The number of promoted electrons in difluorocarbene from density matrices under an energy cap

Difluorocarbene, CF₂, lies in the yz plane, with z pointing from C along the bisector of its two equal bonds. It has C–F = 1.30 Å and ∠FCF = 105°. Ĥ is the Coulomb Hamiltonian of 10 electrons (14 more are frozen) in 8 orbitals: 5a₁² 1b₁² 1a₂² 4b₂² 6a₁² of Hartree–Fock (RHF) in cc-pVDZ, and the 3 virtual combinations closest to the STO-3G space. Its rounded integrals define a finite-basis problem, not the continuum one. Energies are in mEh, with totals counted from E(RHF) = −236.673 Eh. The Fock levels are 5a₁ −795 (85% on F), 1b₁ −774 (84% on F), 1a₂ −693 (100% on F), 4b₂ −679 (100% on F), 6a₁ −472 (77% on C), 2b₁ 153 (84% on C), 5b₂ 521 (71% on C) and 7a₁ 574 (64% on C). Percentages are uncertified weights of orbitals on sets of like atoms and, below, of vectors in excitations i → a of the RHF determinant (only the largest are listed).

ψ is the lowest of 318 ¹A₁ states (in C₂v), and A is the number of promoted electrons, the total occupation of the orbitals that RHF leaves empty. Operators are projected on these states. Enclose ⟨A⟩ in ψ by semidefinite programs over the 319 elements of the one- and two-electron density matrices, given the electron number N, the spin S and an upper bound U on the energy. Bounds are rounded outwards. Widths are taken from the printed bounds; other table entries, intermediate steps and diagnostics use unrounded values.

The one-electron matrix of A has the rounded eigenvalues 0 (×5), 1 (×3). Filling the unrounded ones from either end with 5 pairs gives A₋ = 0 ≤ A ≤ A₊ = 6. Every state has ⟨O†O⟩ ≥ 0 for O ~ aa (D), a†a† (Q) and a†a (G), and ⟨O†O + OO†⟩ ≥ 0 for aaa (T1) and a†aa (T2). For O ~ a†a that keep its spin and spatial symmetry, the eigenstate ψ also obeys 5 Brillouin equations ⟨[Ĥ, O]⟩ = 0 (B) and, being the lowest, stability, ⟨[O†, [Ĥ, O]]⟩ ≥ 0 (St). So ⟨A⟩ lies between the extremes of A over all density matrices that pass these tests and have ⟨Ĥ⟩ ≤ U; no gap is needed. With U = −36.51, from full CI, verified dual solutions give these intervals, whose widths are in units of 0.0733, the distance from RHF's 0 to the uncertified true 0.0733:
conditions | largest block | seconds | energy ≥ | ⟨A⟩ | width
D and occupations ≤ 2 | 13 | 0.15 | −7991 | [A₋, A₊] | 82
DQ | 13 | 0.22 | −165 | [0.00, 1.65] | 23
DQG | 18 | 0.44 | −41.2 | [0.03, 0.16] | 1.8
DQG + B | 18 | 0.44 | −41.2 | [0.03, 0.16] | 1.8
DQG + T1 + T2 | 132 | 6.4 | −36.70 | [0.062, 0.087] | 0.34
DQG + T1 + T2 + B | 132 | 6.5 | −36.70 | [0.063, 0.087] | 0.33

B removes under 3% of the DQG width. It cannot raise the energy bound, since the relaxed set is closed under orbital rotations. T1 and T2 take the distance from that bound to U from 4.69 to 0.19, for which a square-root law predicts a width of 0.13×√(0.19/4.69) ≈ 0.026; it is 0.025. Keeping occupations between 0 and 2, DQG + B gives [0.03, 0.19] without D, [0.02, 0.35] without Q and [0.00, 1.63] without G.

On states of this N and S, with the squares O†O sorted by O's spin, the DQG certificates read, with rounded multipliers, A − 0.03 ⪰ 0.00406(U − Ĥ) + squares, whose mean in ψ includes 37% from singlet G, 28% from singlet Q and 17% from triplet G; and 0.16 − A ⪰ 0.00975(U − Ĥ) + squares, whose mean in ψ includes 41% from singlet G, 30% from singlet Q and 12% from triplet G. DQG's extreme one-electron density matrices (uncertified) differ most in:
element | of A | at the minimum | in ψ | at the maximum
2b₁ | 1 | 0.019 | 0.048 | 0.114
6a₁ | 0 | 1.984 | 1.956 | 1.897
6a₁–7a₁ | 0 | 0.028 | 0.056 | 0.086
1b₁–2b₁ | 0 | 0.038 | 0.065 | 0.095
The minimum has |⟨[Ĥ, O]⟩| = 19 for the rotation of 1b₁ into 2b₁, and a violated doublet T2 condition, led by a†(7a₁) a(5b₂) a(6a₁). The maximum has |⟨[Ĥ, O]⟩| = 20 for the rotation of 1b₁ into 2b₁, and a violated doublet T2 condition, led by a†(7a₁) a(5b₂) a(6a₁).

Looser caps give these intervals, beside the extremes over genuine states under the same cap:
cap U | all ¹A₁ states (uncertified) | DQG | DQG + B | DQG + B + St
none | – | [A₋, A₊] | [A₋, 6.00] | [A₋, 4.88]
0 (RHF) | [0.00, 0.35] | [A₋, 0.40] | [A₋, 0.40] | [A₋, 0.40]
−34.9 (CISD) | [0.044, 0.112] | [0.02, 0.18] | [0.02, 0.18] | [0.02, 0.18]
−36.51 (full CI) | [0.0708, 0.0759] | [0.03, 0.16] | [0.03, 0.16] | [0.03, 0.16]

With no cap, B and St leave 81% of DQG's interval, and B alone 100%. Every other configuration has A ≥ 1, so the RHF determinant has a weight of at least 0.913 in ψ.